Closed-form bounds for a benzenoid C₂₈H₁₆ hydrocarbon of seven rings in the Hubbard model

The molecule is C₂₈H₁₆, with the SMILES c1ccc2c(c1)ccc1c2ccc2c3cccc4ccc5cccc(c12)c5c43. Its 28 carbons, numbered in that order, have one π orbital each, and the 34 bonds are 1–2–3–4–5–6, 7–8–…–26, 27–28, 1–6, 4–10, 5–7, 9–26, 13–26, 14–28, 18–28, 21–27 and 25–27. The Hamiltonian is H = −t Σ hᵢⱼ + U Σ nᵢ↑nᵢ↓, where hᵢⱼ = Σσ (c†ᵢσ cⱼσ + h.c.) hops along a bond. Here t = 1 and U = 6, so energies are in units of t.

We bracket E₀, the lowest energy of this finite lattice model with 28 π electrons, from the bond graph and its spectrum. Working figures are rounded, while bounds come from interval arithmetic.

Bounds are rounded outwards (lower ones down, upper ones up), and working figures to the nearest. Gaps and percentages come from the printed bounds.

The graph is bipartite, with the 14 atoms 1, 3, 5, 8, 10, 12, 14, 16, 18, 20, 22, 24, 26 and 27 on one sublattice and 14 on the other, so by Lieb's theorem the ground state has spin 0. Its adjacency matrix A has no zero eigenvalues, and the eigenvalues are ±x, where y = x² solves y¹⁴ − 34y¹³ + 509y¹² − … + 784 = 0. So x = 2.62869, 2.39211, 2.04278, 2.01698, 1.64294, 1.52428, 1.35397, 1.32014, 1.18091, 1.07579, 0.85883, 0.82972, 0.58501 and 0.45588. Dropping the repulsion gives E₀ ≥ −2Σx ≥ −39.817.

Langer and Mattis's bound splits H − 42 by spin, into two copies of Tσ + 1.5Σsᵢ(nᵢσ − ½), where Tσ is one spin's hopping and sᵢ = 2nᵢ,−σ − 1 = ±1 is conserved. With s the diagonal matrix of those signs, each is at least −½tr√(A² + 2.25 − 1.5(As + sA)). Changing sign on one sublattice reverses only the last term, so by concavity it can be dropped:
E₀ ≥ 42 − tr√(A² + 2.25) ≈ 42 − 2(3.0266 + 2.8235 + 2.5344 + 2.5136 + 2.2247 + 2.1386 + 2.0207 + 1.9982 + 1.9091 + 1.8459 + 1.7285 + 1.7142 + 1.6100 + 1.5677) = −17.3114, and the certified bound is E₀ ≥ −17.312.

Counting closed walks avoids the eigenvalues. From tr A² = 68, Jensen's inequality gives E₀ ≥ 42 − 28√(17/7 + 2.25) ≥ −18.565. The graph has 34 bonds, 52 two-bond paths, 82 three-bond paths, 12 three-armed stars and seven 6-cycles, so tr A⁴ = 2×34 + 4×52 = 276 and tr A⁶ = 2×34 + 12×52 + 6×82 + 12×12 + 12×7 = 1412. The Gauss rule with these moments of y = x² has nodes at the roots of 97y² − 649y + 620, 1.1545 and 5.5362, with weights 19.8586 and 8.1414. It can only overestimate √(y + 2.25), whose fourth derivative is negative, so E₀ ≥ −17.360, which recovers 96% of the 1.253 that Jensen lost.

For upper bounds, let the two spins fill the negative levels of −A with opposite staggered potentials ±Δ. At Δ = 2.6, with ω = √(x² + Δ²), each eigenvalue ±x contributes −x²/ω to the hopping energy and Δ/ω to the total staggered moment.

x | eigenvalues | ω | x²/ω | Δ/ω
2.62869 | 2 | 3.6973 | 1.8689 | 0.7032
2.39211 | 2 | 3.5330 | 1.6196 | 0.7359
2.04278 | 2 | 3.3065 | 1.2620 | 0.7863
2.01698 | 2 | 3.2906 | 1.2363 | 0.7901
1.64294 | 2 | 3.0756 | 0.8776 | 0.8454
1.52428 | 2 | 3.0139 | 0.7709 | 0.8627
1.35397 | 2 | 2.9314 | 0.6254 | 0.8869
1.32014 | 2 | 2.9160 | 0.5977 | 0.8916
1.18091 | 2 | 2.8556 | 0.4884 | 0.9105
1.07579 | 2 | 2.8138 | 0.4113 | 0.9240
0.85883 | 2 | 2.7382 | 0.2694 | 0.9495
0.82972 | 2 | 2.7292 | 0.2522 | 0.9527
0.58501 | 2 | 2.6650 | 0.1284 | 0.9756
0.45588 | 2 | 2.6397 | 0.0787 | 0.9850

The hopping energy is −20.9736, and the moment per atom is m = 0.87139. Each atom's double occupancy is (1 − mᵢ²)/4, and uneven moments only lower the total, so this spin-density wave's repulsion is at most 42(1 − m²) ≈ 10.1085, and E₀ ≤ −10.865. A self-consistent unrestricted determinant reaches −10.885, with |n↑ − n↓| = 0.89 (1, 2, 3, 6, 7, 8, 11, 12, 15, 16, 17, 19, 20, 22, 23, 24), 0.85 (26, 27, 28) and 0.84 (4, 5, 9, 10, 13, 14, 18, 21, 25) on the atoms in brackets.

A product of singlets puts the six-electron ground state on the hexagons {1, 2, 3, 4, 5, 6}, {9, 10, 11, 12, 13, 26}, {14, 15, 16, 17, 18, 28} and {21, 22, 23, 24, 25, 27} (at most −2.6485 each) and the two-electron one on 7–8 and 19–20 (3 − √13 = −0.6056 each). The other eight bonds average to zero, so E₀ ≤ −11.805.

With the product of singlets, −17.312 ≤ E₀ ≤ −11.805, a gap of 47% of that state's binding energy from separate atoms. Redoing the closed-form constructions at other U, with Δ retuned (to 0, the free determinant, for U ≤ 2), gives:

U | E₀ ≥ | ≤ spin-density wave | ≤ product of singlets | gap to the best of these
0.5 | −36.512 | −36.316 | −32.631 | 0.54%
1 | −33.584 | −32.816 | −29.527 | 2.3%
2 | −28.710 | −25.816 | −24.109 | 11%
4 | −21.816 | −15.566 | −16.331 | 34%
8 | −14.211 | −8.294 | −9.136 | 56%
16 | −8.032 | −4.223 | −4.733 | 70%